Where Temple's bound loses for ¹A₁, ³B₂ and ³A₁ in two electrons on charges 1/2, 1 and 1/2 (isosceles triangle with apex angle 120°, R = 2 bohr)

Two electrons move in the continuum around fixed point charges: X(1) and X(3) are each a distance R from X(2), at an angle of 120°, where R = 2. In atomic units Ĥ = h₁ + h₂ + 1/r₁₂, with h = −∇²/2 − (1/2)/r_X(1) − 1/r_X(2) − (1/2)/r_X(3). Energies omit the Coulomb energy among the centres, 2·(1/2)/2 + (1/4)/3.464 ≈ 0.572. The point group is C2v, with X(1) at (0, 1.73, −0.50), X(2) at (0, 0, 0.50) and X(3) at (0, −1.73, −0.50). In each of the sectors ¹A₁ (totally symmetric), ³B₂ (transforming like y) and ³A₁, the levels are E₀ ≤ E₁ ≤ …, with each multiplet counted once. How is a trial function's residual spread over kinetic energy, and what does weighting it gain?

Bounds are rounded outwards (lower ones and ρ down, upper ones up), and gaps and percentages come from the printed numbers. Gaps, w and w·m are rounded up, and shares of ‖r‖² down.

Certified lower bounds on the levels of h include −0.9983 (1a₁), −0.5300 (1b₂), −0.4514 (2a₁), −0.3532 (3a₁), −0.2423 (4a₁), −0.2299 (2b₂) and −0.2212 (3b₂). Their sums bound the levels of Ĥ, as the repulsion is positive. Bazley's projection, 1/r₁₂ ≥ (Q r₁₂ Q)⁻¹ with Q spanned by the pairs of 41 orbitals, restores part of it:

sector | some low configurations without repulsion | Bazley's E₀ ≥ | Bazley's E₁ ≥
¹A₁ | (1a₁)² −1.9966, 1a₁ 2a₁ −1.4497, 1a₁ 3a₁ −1.3515 | −1.4585 | −1.1204
³B₂ | 1a₁ 1b₂ −1.5283, 1a₁ 2b₂ −1.2282, 1a₁ 3b₂ −1.2195 | −1.2101 | −1.0953
³A₁ | 1a₁ 2a₁ −1.4497, 1a₁ 3a₁ −1.3515, 1a₁ 4a₁ −1.2406 | −1.1579 | −1.1194

For a normalized ψ of K symmetrized correlated Gaussians, λ = ⟨Ĥ⟩ is an upper bound and r = (Ĥ − λ)ψ is the residual. If λ < ρ ≤ E₁, then (Ĥ − E₀)(Ĥ − ρ) ≥ 0, which gives Temple's E₀ ≥ λ − ‖r‖²/(ρ − λ). Even with half its kinetic energy, h is certified to stay above −1.54. So with T the electrons' kinetic energy and any s > 0, Ĥ + c ≥ (T + s)/2 for c = 3.08 + s/2. Dividing the product by Ĥ + c discounts the residual's short wavelengths, and gives the weighted bound E₀ ≥ λ − μ(ρ + c)/(ρ − λ) for a certified μ ≥ 2⟨r|(T + s)⁻¹|r⟩. Both norms are rounded up far enough to cover the rounding of λ.

Both norms come from m(t) = ⟨r|exp(−tT)|r⟩, in which kinetic energies above about 1/t are damped: ‖r‖² = m(0), and μ must be at least 2∫exp(−st)m(t)dt over t > 0. That integrand is convex, so trapezoids overestimate it, and any μ ≥ Σ w·m will do. The weight w is exp(−st) times the lengths of the intervals beside t, with 2/s for the unbounded one. Each sector's first table has m for several bases, and that sum for the largest, all rounded up. Its second compares some smaller bases' gaps with their error, estimated by the height δ of their λ above the best one.

¹A₁ has ρ = −1.121, s = 1 and c = 3.58:

t | m, K = 16 | m, K = 64 | m, K = 256 | w | w·m
0 | 0.100 | 0.0178 | 0.00370 | 5.00×10⁻⁶ | 1.85×10⁻⁸
5×10⁻⁶ | not computed | not computed | 0.000252 | 2.00×10⁻⁵ | 5.04×10⁻⁹
2×10⁻⁵ | not computed | not computed | 7.73×10⁻⁵ | 9.50×10⁻⁵ | 7.35×10⁻⁹
0.0001 | not computed | 0.00227 | 2.46×10⁻⁵ | 0.000480 | 1.19×10⁻⁸
0.0005 | not computed | 0.000823 | 8.45×10⁻⁶ | 0.00190 | 1.61×10⁻⁸
0.002 | 0.0175 | 0.000301 | 3.60×10⁻⁶ | 0.00949 | 3.42×10⁻⁸
0.01 | 0.00642 | 9.16×10⁻⁵ | 1.20×10⁻⁶ | 0.0476 | 5.72×10⁻⁸
0.05 | 0.00196 | 2.62×10⁻⁵ | 3.13×10⁻⁷ | 0.181 | 5.67×10⁻⁸
0.2 | 0.000449 | 6.12×10⁻⁶ | 7.12×10⁻⁸ | 0.778 | 5.54×10⁻⁸
1 | 5.12×10⁻⁵ | 4.61×10⁻⁷ | 6.20×10⁻⁹ | 1.04 | 6.45×10⁻⁹

The sum is at most 2.69×10⁻⁷. With μ = 2.69×10⁻⁷ and λ = −1.44242668 the gap is 2.69×10⁻⁷·2.459/0.32142668 ≤ 0.00000206, against Temple's 0.00370/0.32142668 ≤ 0.0116. So E₀ ∈ [−1.44242874, −1.44242668].

K | λ | δ | ‖r‖² | μ | Temple gap/δ | weighted gap/δ
1 | −1.353 | 0.0894 | 0.506 | 0.147 | 24 | 17
2 | −1.407 | 0.0354 | 0.459 | 0.0658 | 45 | 16
4 | −1.425 | 0.0174 | 0.397 | 0.0357 | 75 | 17
8 | −1.4388 | 0.00363 | 0.191 | 0.00731 | 166 | 16

³B₂ has ρ = −1.096, s = 1 and c = 3.58:

t | m, K = 16 | m, K = 64 | m, K = 256 | w | w·m
0 | 0.0871 | 0.0143 | 0.00318 | 2.00×10⁻⁵ | 6.36×10⁻⁸
2×10⁻⁵ | not computed | not computed | 0.000111 | 0.000100 | 1.11×10⁻⁸
0.0001 | not computed | 0.00246 | 3.48×10⁻⁵ | 0.000480 | 1.68×10⁻⁸
0.0005 | not computed | 0.00105 | 1.30×10⁻⁵ | 0.00190 | 2.47×10⁻⁸
0.002 | 0.0199 | 0.000421 | 6.12×10⁻⁶ | 0.00949 | 5.81×10⁻⁸
0.01 | 0.00768 | 0.000121 | 2.44×10⁻⁶ | 0.0476 | 1.17×10⁻⁷
0.05 | 0.00287 | 3.53×10⁻⁵ | 8.05×10⁻⁷ | 0.181 | 1.46×10⁻⁷
0.2 | 0.000849 | 9.30×10⁻⁶ | 1.98×10⁻⁷ | 0.778 | 1.55×10⁻⁷
1 | 9.36×10⁻⁵ | 1.09×10⁻⁶ | 1.96×10⁻⁸ | 1.04 | 2.04×10⁻⁸

The sum is at most 6.13×10⁻⁷. With μ = 6.13×10⁻⁷ and λ = −1.2072811 the gap is 6.13×10⁻⁷·2.484/0.1112811 ≤ 0.0000137, against Temple's 0.00318/0.1112811 ≤ 0.0286. So E₀ ∈ [−1.2072948, −1.2072811].

K | λ | δ | ‖r‖² | μ | Temple gap/δ | weighted gap/δ
2 | −1.165 | 0.0423 | 0.310 | 0.0545 | 106 | 46
4 | −1.193 | 0.0143 | 0.229 | 0.0213 | 165 | 38
8 | −1.2027 | 0.00458 | 0.165 | 0.00830 | 338 | 42
16 | −1.2062 | 0.00108 | 0.0871 | 0.00202 | 732 | 42
32 | −1.20715 | 0.000131 | 0.0416 | 0.000293 | 2857 | 50

³A₁ has ρ = −1.12, s = 1 and c = 3.58:

t | m, K = 16 | m, K = 64 | m, K = 256 | w | w·m
0 | 0.146 | 0.0266 | 0.00427 | 2.00×10⁻⁵ | 8.54×10⁻⁸
2×10⁻⁵ | not computed | not computed | 0.000382 | 0.000100 | 3.82×10⁻⁸
0.0001 | not computed | not computed | 0.000126 | 0.000480 | 6.05×10⁻⁸
0.0005 | not computed | 0.00318 | 4.70×10⁻⁵ | 0.00190 | 8.93×10⁻⁸
0.002 | 0.0512 | 0.00119 | 2.28×10⁻⁵ | 0.00949 | 2.17×10⁻⁷
0.01 | 0.0191 | 0.000351 | 9.73×10⁻⁶ | 0.0476 | 4.64×10⁻⁷
0.05 | 0.00547 | 0.000117 | 3.16×10⁻⁶ | 0.181 | 5.72×10⁻⁷
0.2 | 0.00144 | 3.39×10⁻⁵ | 7.39×10⁻⁷ | 0.778 | 5.75×10⁻⁷
1 | 0.000207 | 3.93×10⁻⁶ | 7.08×10⁻⁸ | 1.04 | 7.37×10⁻⁸

The sum is at most 2.18×10⁻⁶. With μ = 2.18×10⁻⁶ and λ = −1.155950 the gap is 2.18×10⁻⁶·2.46/0.035950 ≤ 0.000150, against Temple's 0.00427/0.035950 ≤ 0.119. So E₀ ∈ [−1.156100, −1.155950].

K | λ | δ | ‖r‖² | μ | Temple gap/δ | weighted gap/δ
4 | −1.135 | 0.0210 | 0.257 | 0.0251 | 816 | 196
16 | −1.1538 | 0.00215 | 0.146 | 0.00403 | 2009 | 136

At most 2.72 m(t) of ‖r‖² can lie at kinetic energies T < 1/t, so the rest lies higher. That share is shown for the largest basis, using a lower bound on its ‖r‖². The table also gives the factors by which the error and the two norms fall as K grows, and the enclosure's width relative to the ionization energy (the ion's ground energy, from a separate trial function, less this level's upper bound: −0.998 + 1.442 = 0.444 for ¹A₁, −0.998 + 1.207 = 0.209 for ³B₂, −0.998 + 1.155 = 0.157 for ³A₁).

sector | share of ‖r‖² | K | δ falls by | μ by | ‖r‖² by | width | seconds for the largest basis
¹A₁ | 1 − 2.72·0.000252/0.00369 ≥ 81% at T > 200000 | 2 → 8 | 9.8 | 9.0 | 2.4 | 0.00046% | 70
³B₂ | 1 − 2.72·0.000111/0.00316 ≥ 90% at T > 50000 | 8 → 32 | 35 | 28 | 4.0 | 0.0066% | 61
³A₁ | 1 − 2.72·0.000382/0.00425 ≥ 75% at T > 50000 | 4 → 16 | 9.8 | 6.2 | 1.8 | 0.096% | 62